Three polarized electrons on a sphere around a monopole

Three polarized electrons move on a continuous sphere of radius R = 0.5 bohr, pierced evenly by six flux quanta (all Landau levels, no Zeeman term). In units of R and ħ²/mR², and with kinetic momenta π, H = Σ½πᵢ² + ΣV over three pairs, with V = 0.5/r along the chord r. E is the lowest level with L = 6.

Bounds are rounded outwards (lower ones down, upper ones up). Gaps come from the printed numbers.

Shells l = 3, 4, 5, 6, … have energies 1.5, 5.5, 10.5, 16.5, … This symmetry first occurs in the configuration (3)³, and has 1, 2, 3, 3, 1, 7, 3, … multiplets at kinetic energies 4.5, 8.5, 12.5, 13.5, 16.5, 17.5, 19.5, … So r ≤ 2 gives E ≥ 4.5 + 3 × 0.25 = 5.25.

In Legendre polynomials 1/r = ΣPₖ and r = 4/3 − (4/5)P₁ − (4/21)P₂ − (4/45)P₃ − (4/77)P₄ − … By exchange symmetry and angular momentum J, that state and the first of some other symmetries have these numbers of pairs.
pair | J | ⟨1/r⟩ = ⟨P₀⟩ + ⟨P₁⟩ + … | ⟨r⟩ | L = 6 | L = 4 | L = 3 | L = 2
(3)², antisymmetric | 1 | 1 − 11/16 + 5/16 − 1/12 + 1/132 + … = 315/572 | 119/65 | 0 | 11/14 | 3/14 | 9/7
(3)², antisymmetric | 3 | 1 − 3/8 − 5/72 + 1/12 − 1/132 + … = 1615/2574 | 1.6397 | 2/3 | 2/3 | 2 | 2/3
(3)², antisymmetric | 5 | 1 + 3/16 − 25/144 − 1/12 − 17/1452 + … ≈ 0.91833 | 1.2244 | 7/3 | 65/42 | 11/14 | 22/21
For L = 6, first order is 4.5 + 0.5 × (0.4183 + 2.1428), so E ≤ 5.781. Bazley's V ≥ Π(ΠV⁻¹Π)⁻¹Π, with Π projecting on this configuration, puts 1/⟨r⟩ for ⟨1/r⟩, giving 4.5 + 0.5 × (0.4066 + 1.9057) ≈ 5.656. The untouched levels start at 8.5, so E ≥ 5.656.

Projecting V + c on all products under a kinetic cut leaves the others above cut − 3c. For example 1/(V + 16.9) ≈ 0.0575 − 0.00150P₁ − 0.00139P₂ − 0.00130P₃ − … Against Rayleigh–Ritz there, relative to the Coulomb shift 1.27:
cut | multiplets | c | lower | upper | gap | time
12.5 | 3 | 2.2 | 5.754 | 5.770 | 1.3% | 10 ms
16.5 | 9 | 3.5 | 5.7611 | 5.7672 | 0.48% | 30 ms
21.5 | 20 | 5.2 | 5.7634 | 5.7665 | 0.24% | 50 ms
28.5 | 46 | 7.5 | 5.7645 | 5.7663 | 0.14% | 90 ms
39.5 | 103 | 11.2 | 5.76522 | 5.76598 | 0.060% | 0.30 s
56.5 | 215 | 16.9 | 5.76553 | 5.76591 | 0.030% | 1.4 s
At the last cut c = 0 would give 5.76252. Altogether 5.76553 ≤ E ≤ 5.76591. In the trial state's main configurations, the projected (and trial) state has weight 0.997 (0.997) in (3)³ and 0.003 (0.003) in (3)²(4), and its pairs average P₁ ≈ 0.036 (0.036), P₂ ≈ −0.154 (−0.154) and P₃ ≈ −0.041 (−0.041).

The same method encloses those other symmetries' lowest levels.
symmetry | first in | first order | lowest level | against E
L = 4 | (3)³ | 4.5 + 0.5 × (0.4327 + 0.4183 + 1.4212) ≈ 5.636 | [5.62834, 5.62875] | 0.13678 to 0.13757 below
L = 3 | (3)³ | 4.5 + 0.5 × (0.1180 + 1.2549 + 0.7215) ≈ 5.547 | [5.54199, 5.54226] | 0.22327 to 0.22392 below
L = 2 | (3)³ | 4.5 + 0.5 × (0.7080 + 0.4183 + 0.9621) ≈ 5.544 | [5.53887, 5.53922] | 0.22631 to 0.22704 below